Contact forces on a line: energy bounds for ABCD with masses 2 : 3 : 2 : 1

Particles on a continuous line, at zero total momentum, have H = Σpᵢ²/2mᵢ − Σgᵢⱼ δ(xᵢ − xⱼ), with ħ = 1, masses m_A = 2, m_B = 3, m_C = 2 and m_D = 1, and couplings g_AB = 2, g_AC = 4, g_AD = 4, g_BC = −1, g_BD = 2 and g_CD = 4. Bound the bottom E of the spectrum of ABCD, and test its stability.

Bounds given as decimals are rounded outwards (lower ones down, upper ones up), and decimal values of ε down. Percentages come from the printed numbers.

Pairs. If the kinetic energy is shared out as Σaᵢⱼpᵢⱼ², with pᵢⱼ conjugate to xᵢ − xⱼ, each attractive pair contributes at least −g²/4a. With μ the reduced mass, the naive a = 1/(6μ) drops the pairs' overall motion, and Hall and Post's a = (mᵢ + mⱼ)/(2μΣm) does not. Their optimized version also mixes spectators' momenta into each pᵢⱼ (particles are numbered alphabetically). Percentages are gaps to the best upper bound, relative to its size.
The attractive pairs AB, AC, AD, BD and CD get a = (5/36, 1/6, 1/4, 2/9, 1/4) and E ≥ −36/5 − 24 − 16 − 9/2 − 16 = −677/10 (123%), or a = (25/96, 1/4, 9/32, 1/3, 9/32) and E ≥ −96/25 − 16 − 128/9 − 3 − 128/9 ≥ −51.29 (69%). With p₁₂ = (p₁ − p₂)/2 + (11/48)p₃ + (17/96)p₄, p₁₃ = (p₁ − p₃)/2 + (3/32)p₂ + (1/64)p₄, p₁₄ = (p₁ − p₄)/2 + (6/43)(p₂ + p₃), p₂₄ = (p₂ − p₄)/2 − (1/24)p₁ − (1/12)p₃ and p₃₄ = (p₃ − p₄)/2 + (1/8)p₁ + (3/44)p₂, the shares can be a = (0.22769, 0.36706, 0.41684, 0.24804, 0.43822), rounded down, and E ≥ −38.05 (26%).

Orderings. Cut space into the orderings of the particles, and split each contact's g into shares y and y′ for the two orderings that meet there. In one ordering, give the particles numbers u that step up by y from left to right. Completing the squares |∂ᵢΨ + 2mᵢuᵢΨ|², with Σmu shifted to 0, absorbs those shares and leaves the energy ε = −2[Σmu² − (Σmu)²/Σm], so E ≥ min ε. One choice is y = g/2. Another is Barta's, 2mᵢuᵢ = −∂ᵢ ln ψ for ψ = exp(−Σκᵢⱼ|xᵢ − xⱼ|) with κ = μg, and then ε is ψ's local energy. Mirror images are counted together.
Here κ = 12/5 (AB), 4 (AC), 8/3 (AD), −6/5 (BC), 3/2 (BD) and 8/3 (CD).
ordering | ε for y = g/2 | 2mu from ψ | its ε
ABCD | −143/16 | −136/15, 21/10, 2/15, 41/6 | −44.64
ABDC | −143/4 | −136/15, 21/10, 3/2, 82/15 | −29.89
ACBD | −47/4 | −136/15, 38/15, −3/10, 41/6 | −45.52
ACDB | −263/4 | −136/15, 38/15, 23/6, 27/10 | −30.72
ADBC | −23 | −136/15, −3/2, 51/10, 82/15 | −33.49
ADCB | −647/16 | −136/15, −3/2, 118/15, 27/10 | −38.37
BACD | −191/4 | −27/10, −64/15, 2/15, 41/6 | −29.12
BADC | −263/4 | −27/10, −64/15, 3/2, 82/15 | −14.37
BCAD | −431/16 | −27/10, −118/15, 56/15, 41/6 | −43.52
BDAC | −263/4 | −27/10, −23/6, 16/15, 82/15 | −16.32
CABD | −119/4 | −82/15, −16/15, −3/10, 41/6 | −31.12
CBAD | −14 | −82/15, −51/10, 56/15, 41/6 | −38.64
Halving is limited by ACDB, where u = (0, 2, 4, 5) and E ≥ −2[99 − 23²/8] = −263/4 (117%). Barta's choice is limited by ACBD, and gives E ≥ −45.52 (50%).

Best shares. Maximizing min ε, with y + y′ ≥ g at each contact, is a convex problem, whose solution is rounded here. The last column compares its multipliers with the orderings' probabilities in the best one-term trial state, each rounded so that they add up to 1.
ordering | y | ε | probability
ABCD | 2.24, −0.33, 2.8 | −30.93 | 0.074 / 0.059
ABDC | 2.15, 0.53, 1.2 | −31.00 | 0.058 / 0.054
ACBD | 2.4, −0.67, 2.95 | −31.00 | 0.082 / 0.063
ACDB | 2.16, 1.89, −0.95 | −31.08 | 0.087 / 0.097
ADBC | 1.68, 1.47, 0.25 | −31.05 | 0.048 / 0.045
ADCB | 1.7, 2.11, −1.25 | −30.92 | 0.084 / 0.075
BACD | −0.24, 1.71, 2.57 | −30.96 | 0.115 / 0.126
BADC | −0.15, 1.87, 1.43 | −30.80 | 0.085 / 0.115
BCAD | −1.19, 2.29, 2.3 | −31.04 | 0.119 / 0.103
BDAC | −0.86, 2.13, 1.84 | −31.02 | 0.091 / 0.122
CABD | 1.6, 0.33, 2.86 | −31.01 | 0.088 / 0.080
CBAD | 0.19, 1.67, 2.32 | −31.07 | 0.069 / 0.061
So E ≥ −31.08, and with six decimals in y, E ≥ −30.99 (2.2%, 0.1 s).

Upper bounds. The state exp(−Σ c × gap between neighbours) is continuous if each rate c depends only on the two groups that the gap separates, and an ordering then has weight Π1/c, as does its mirror image.
Barta's ψ has c = 136/15 (A|BCD), 27/10 (B|ACD), 82/15 (C|ABD), 41/6 (D|ABC), 209/30 (AB|CD), 98/15 (AC|BD) and 317/30 (AD|BC), and the weighted mean of its unrounded ε gives E ≤ −28.48. Rates (8.7, 4.1, 6.9, 6.3, 8.2, 7.7, 10) give −29.97, and a sum of six such terms gives −30.31 (8.3 s).

Result. The same method bounds the fragments, whose energies are the break-up thresholds. For the whole cluster, −30.99 ≤ E ≤ −30.31. The thresholds obey E(ACD) ≥ −24.80, E(ABD) ≥ −12.06, E(ABC) ≥ −9.86 and E(BD) + E(AC) ≥ −9.50, and the rest are no lower than the last, so ABCD is stable by at least 5.5.